Weighted Anderson clusters for a spin-(½, ½, ½, ½, 3/2, ½) Heisenberg strip with six sites, one triangle and one square per cell

Each cell n ∈ ℤ has spins aₙ, bₙ, cₙ, dₙ, fₙ and gₙ of lengths ½, ½, ½, ½, 3/2 and ½ (ħ = 1), and

H = Σₙ [aₙ·bₙ + aₙ·cₙ + bₙ·cₙ + cₙ·dₙ + cₙ·fₙ + dₙ·gₙ + fₙ·gₙ + gₙ·aₙ₊₁].

Bound the ground-state energy per cell, e, by sharing each coupling among its copies in a finite cluster, equally and then optimally.

Gaps come from the printed, rounded bounds.

If the translates of K add up to H, then e is at least K's lowest level. All bounds are verified and rounded outwards. On the consecutive sites a₁, b₁, c₁, d₁, f₁, g₁, a₂ (written a₁…a₂), equal shares give

K = a₁·b₁ + a₁·c₁ + b₁·c₁ + c₁·d₁ + c₁·f₁ + d₁·g₁ + f₁·g₁ + g₁·a₂.

The sectors of K begin at −3.5 for total spin ½ (14 multiplets), −3.983 for 3/2 (20), −3.472 for 5/2 (15), −0.706 for 7/2 (6) and 3 for 9/2 (1). The lowest is a root of 8λ³ + 52λ² + 90λ + 39. So e ≥ −3.983.

On a₁…b₂, equal shares give

K = (1/2) (a₁·b₁ + a₂·b₂) + a₁·c₁ + b₁·c₁ + c₁·d₁ + c₁·f₁ + d₁·g₁ + f₁·g₁ + g₁·a₂.

The lowest sectors of K begin at −3.000 for total spin 0 (14 multiplets), −3.8772 for 1 (34), −3.852 for 2 (35) and −3.483 for 3 (21). So e ≥ −3.878.

The lowest multiplet has ⟨a₁·b₁⟩ = −0.75 and ⟨a₂·b₂⟩ = −0.64. To first order, moving part of a positive coupling to a copy with a higher mean raises the level. Optimizing and rounding gives

K = 0.475 a₁·b₁ + 0.525 a₂·b₂ + a₁·c₁ + b₁·c₁ + c₁·d₁ + c₁·f₁ + d₁·g₁ + f₁·g₁ + g₁·a₂.

The lowest sectors of K begin at −2.975 for total spin 0, −3.8745 for 1, −3.8742 for 2 and −3.484 for 3. So e ≥ −3.875.

Matrix-product states of bond dimension χ give e ≤ −3.695 (χ = 2), −3.8513 (χ = 4) and −3.8545 (χ = 8 to 48). For 11 of the 25 clusters tried, picked by their results, the table has the lower bound with equal shares, that level's total spin, and the bound with optimized shares. A gap is the distance to −3.8545 as a fraction of |e| ≈ 3.8545.

cluster | spins | states | equal shares | total spin | gap | optimized | gap | time
a₁…a₂ | 7 | 256 | −3.983 | 3/2 | 3.3% | −3.983 | 3.3% | 0.02 s
a₁…b₂ | 8 | 512 | −3.878 | 1 | 0.61% | −3.875 | 0.53% | 0.03 s
b₁…c₂ | 8 | 512 | −4.110 | 1 | 6.6% | −3.932 | 2.0% | 0.04 s
c₁…d₂ | 8 | 512 | −4.080 | 1 | 5.9% | −3.963 | 2.8% | 0.05 s
g₁…a₃ | 8 | 512 | −3.940 | 2 | 2.2% | −3.924 | 1.8% | 0.05 s
d₁…f₂ | 8 | 1024 | −3.8593 | 3 | 0.12% | −3.8593 | 0.12% | 0.02 s
f₁…g₂ | 8 | 1024 | −4.009 | 1 | 4.0% | −4.004 | 3.9% | 0.05 s
c₁…f₂ | 9 | 2048 | −3.865 | 5/2 | 0.27% | −3.8589 | 0.11% | 0.1 s
c₁…g₂ | 10 | 4096 | −3.911 | 1 | 1.5% | −3.8588 | 0.11% | 0.2 s
a₁…f₂ | 11 | 8192 | −3.898 | 5/2 | 1.1% | −3.8581 | 0.093% | 0.5 s
a₁…g₂ | 12 | 16384 | −3.961 | 2 | 2.8% | −3.8580 | 0.091% | 2 s

So −3.8580 ≤ e ≤ −3.8545. The lower bound comes from the row a₁…g₂, by a separate certificate that is not printed. The cluster f₁…g₂, which cuts c₁·f₁, d₁·g₁ on the left and g₂·a₃ on the right, leaves an optimized gap of 0.1495, which is 31 times the 0.0048 of d₁…f₂, which cuts c₁·d₁, c₁·f₁ on the left and d₂·g₂, f₂·g₂ on the right. On c₁…f₂ optimizing gains 0.0061. With the rest kept equal, reweighting cₙ·dₙ alone recovers 0.5% of the unrounded gain; cₙ·fₙ alone, 5% (separate gains need not add up).

On a₁…g₂, the rounded shares below, listed from left to right, prove e ≥ −3.8633. This cluster's −3.8580 in the table above uses the shares before rounding. At the optimum, some state of the lowest level gives all copies of a term one mean. The means are uncertified.

term | copies' means at equal shares | new shares | common mean at the optimum | trial state
aₙ·bₙ | −0.75, −0.49 | 0.04, 0.96 | −0.653 | −0.661
aₙ·cₙ | 0.00, −0.06 | 0.13, 0.87 | −0.047 | −0.041
bₙ·cₙ | 0.00, −0.06 | 0.12, 0.88 | 0.00003 | 0.0002
cₙ·dₙ | −0.37, −0.37 | 0.24, 0.76 | −0.372 | −0.373
cₙ·fₙ | −1.12, −1.11 | 0.24, 0.76 | −1.117 | −1.118
dₙ·gₙ | −0.32, −0.37 | 1, 0 | −0.362 | −0.362
fₙ·gₙ | −0.96, −1.12 | 1, 0 | −1.087 | −1.087
gₙ·aₙ₊₁ | −0.41 | 1 | −0.220 | −0.214

With coupling J on gₙ·aₙ₊₁, the cluster a₁…b₂ has these rounded best shares. The upper bounds use χ ≤ 16.

J | equal-share bound | shares of aₙ·bₙ | e ≥ | e ≤
0.25 | −3.7577 | 0.471, 0.529 | −3.7576 | −3.7561
0.5 | −3.7813 | 0.472, 0.528 | −3.7804 | −3.7752
1.5 | −4.034 | 0.48, 0.52 | −4.030 | −3.988
2 | −4.239 | 0.482, 0.518 | −4.235 | −4.170